Boundary terms in a cluster bound for the Emery model on the CuO chain

Spin-½ holes move on an infinite one-dimensional lattice with sites A and B in each cell. A is copper, and the rest oxygen. Each cell's bonds, with the far end's cell offset in brackets, are A–B, B–A(1). Each site has two bonds.

  H = Σ_bonds [−t T_ij + V n_i n_j] + Σ_sites [U d_i + ε n_i],

with T_ij = Σ_σ (c†_iσ c_jσ + h.c.), n_i = n_i↑ + n_i↓ and d_i = n_i↑ n_i↓. Here t = 1 and V = 1; U = 6, ε = 0 on A; U = 4, ε = 4 on B. There are n = 5/8 holes per site, or 5/4 per cell, and e is the ground-state energy per site.

Take the cluster A0 B0 A1 B1 A2, with sites numbered 1 to 5 in that order. Sites are named by position, so B1 is site B of cell 1. Which equalities between the means of equivalent operators raise its lower bound on e most, once the weights of H's own terms are optimized?

Bounds are rounded outwards (lower ones down, upper ones up). Gaps and percentages come from the printed numbers.

Averaging a ground state over the lattice's symmetries keeps its energy and gives equivalent terms equal means. So if a cluster operator h has the same total coefficient, for each type of term, as one cell of H − μ Σ n_i, then 2e − 1.25μ = ⟨h⟩, which is at least the lowest level λ of h over all sectors of particle number and Sᶻ. Each bound has its own best μ, and a cluster's means refer to a mixture of the lowest states of h with the right density. The cluster has the bonds 12 23 34 45. Equal weights give
  h = −0.5(T_12 + T_23 + T_34 + T_45) + 2(d_1 + d_2 + d_3 + d_4 + d_5) + 0.5(n_1 n_2 + n_2 n_3 + n_3 n_4 + n_4 n_5) + 2(n_2 + n_4) − μ[0.5(n_2 + n_4) + (1/3)(n_1 + n_3 + n_5)],
and e ≥ 0.1996 at μ ≈ 3.75. The largest sector has 100 states. Some of the means that should agree are (uncertified)
  d_1 0.058, d_3 0.161;
  T_12 0.668, T_23 0.784;
  n_1 1.000, n_3 1.055.
The optimized weights, at μ = 3.75, round to
  h = −0.88(T_12 + T_45)/2 − 1.12(T_23 + T_34)/2 + 1.38(d_1 + d_5)/2 + 4.62 d_3 + 4(d_2 + d_4)/2 − 0.89(n_1 n_2 + n_4 n_5)/2 + 2.89(n_2 n_3 + n_3 n_4)/2 + 0.25(n_2 + n_4)/2 − 0.41(n_1 + n_5)/2 − 3.34 n_3.
With 0, 1, 2, … holes the lowest levels are about 0.00, −3.52, −3.91, −4.222, −4.224, −4.00, −3.61, −2.32, 0.004, 3.74, 11.00. The proved minimum gives e ≥ [−4.2239 + 3.75 × 1.25]/2 = 0.2318. A separate certificate, not shown, has less rounded coefficients, and its own minimum over all particle numbers gives 0.2323.

Upper bounds come from trial states. Uncorrelated sites, filled at random so as to minimize just the on-site terms, have energy 0.75. A Hartree–Fock state (local spins up to 0.40, a net spin of 0.19 per site) gives e ≤ 0.3162. Matrix-product states of bond dimension 16, 40 and 100 give e ≤ 0.2667, 0.2649 and 0.2646. A gap is the distance from a lower bound to 0.2646, relative to the energy 0.75 − 0.2646 = 0.4854 gained over the uncorrelated sites.

If operators F and G are equivalent in the lattice, a multiple of F − G may be added to h, and the best one forces ⟨F⟩ = ⟨G⟩. Below, operators are averaged over the permutations generated by (1 5)(2 4). We write S_i for the spin at i, X_ij = Σ_σ (c†_iσ c_jσ + h.c.) n_i,−σ, Y_ij = Σ_σ (c†_iσ c_jσ + h.c.)(n_i,−σ − n_j,−σ)², S_ij = ½ c†_i σ c_j + h.c. (σ being the Pauli matrices) and R_kij = c†_k↑ c†_k↓ (c_i↓ c_j↑ + c_j↓ c_i↑) + h.c. For the five types of operator whose means disagree most, among simple ones on up to three orbitals, imposing just the most violated relation gives
  X_31 − X_13, with mean 0.100: e ≥ 0.2376;
  S_1·S_23 − S_3·S_12, with mean 0.045: e ≥ 0.2371;
  Y_23 − Y_12, with mean 0.045: e ≥ 0.2375;
  X_32 − X_12, with mean 0.026: e ≥ 0.2373;
  R_312 − R_123, with mean 0.026: e ≥ 0.2343.
Each step below makes such trials and keeps the best, reoptimizing all coefficients. An arrow is a translation, and ~ another symmetry.
step | F | G | their sites | ⟨F⟩, ⟨G⟩ before | both after | lower bound | its rise as a share of the starting gap
1 | X_31 | X_13 | A1 A0 ~ A0 A1 | 0.364, 0.264 | 0.311 | 0.2376 | 16%
2 | S_1·S_2 | S_2·S_3 | A0 B0 ~ B0 A1 | −0.074, −0.094 | −0.086 | 0.2427 | 16%
3 | Y_23 | Y_12 | B0 A1 ~ A0 B0 | 0.373, 0.357 | 0.369 | 0.2436 | 2.8%
4 | d_1 T_23 | d_3 T_12 | A0 B0 A1 ~ A1 A0 B0 | 0.030, 0.024 | 0.028 | 0.2438 | 0.6%

Optimizing the weights of H's terms imposes 4 relations and gives 0.2323. Whole families, with P_ij = c†_i↑ c†_i↓ c_j↓ c_j↑ + h.c., add to that:
family | more relations | lower bound | share of that gap closed
+ X_ij | 3 | 0.2427 | 32%
+ Y_ij | 1 | 0.2375 | 16%
+ S_k·S_ij | 1 | 0.2371 | 15%
+ n_i d_j | 3 | 0.2369 | 14%
+ S_i·S_j | 1 | 0.2344 | 6.5%
+ R_kij | 1 | 0.2343 | 6.2%
+ d_k T_ij | 1 | 0.2334 | 3.4%
+ P_ij | 1 | 0.2332 | 2.8%
+ n_k S_i·S_j | 1 | 0.2329 | 1.9%
+ n_k T_ij | 1 | 0.2325 | 0.6%
+ d_k S_i·S_j | 1 | 0.2324 | 0.3%
+ the families on up to two orbitals together | 10 | 0.2439 | 36%
+ the families on up to three orbitals together | 16 | 0.2440 | 36%
The first eight families' largest mismatches at the optimized weights are X_31 0.364 against X_13 0.264; Y_23 0.380 against Y_12 0.335; S_1·S_23 −0.197 against S_3·S_12 −0.242; n_3 d_1 0.095 against n_1 d_3 0.090; S_1·S_2 −0.077 against S_2·S_3 −0.090; R_312 0.072 against R_123 0.046; d_1 T_23 0.039 against d_3 T_12 0.027; P_23 0.040 against P_12 0.029.
The family d_i d_j, with one relation, gains next to nothing alone and has no row. The last row took 0.1 s from a warm start, and the four chosen relations reach 98% of its gain over their starting point.

The gap 0.0206 of the best bound splits among the terms of H by the difference of their uncertified means:
term | coefficient per site | mean in the bound | in the best trial state | part of the gap
d_i on A | 3 | 0.1036 | 0.1052 | 0.0048
d_i on B | 2 | 0.0059 | 0.0055 | −0.0008
n_i on B | 2 | 0.2241 | 0.2122 | −0.0238
T_ij | −1 | 0.6987 | 0.6553 | 0.0434
n_i n_j | 1 | 0.1719 | 0.1689 | −0.0030

Result: 0.2440 ≤ e ≤ 0.2646, a gap of 4.2%. The lower bound comes from adding the families on up to three orbitals together, by a separate certificate that is not shown. The best mean-field energy found, 0.3162, is too high by 0.0516 to 0.0722.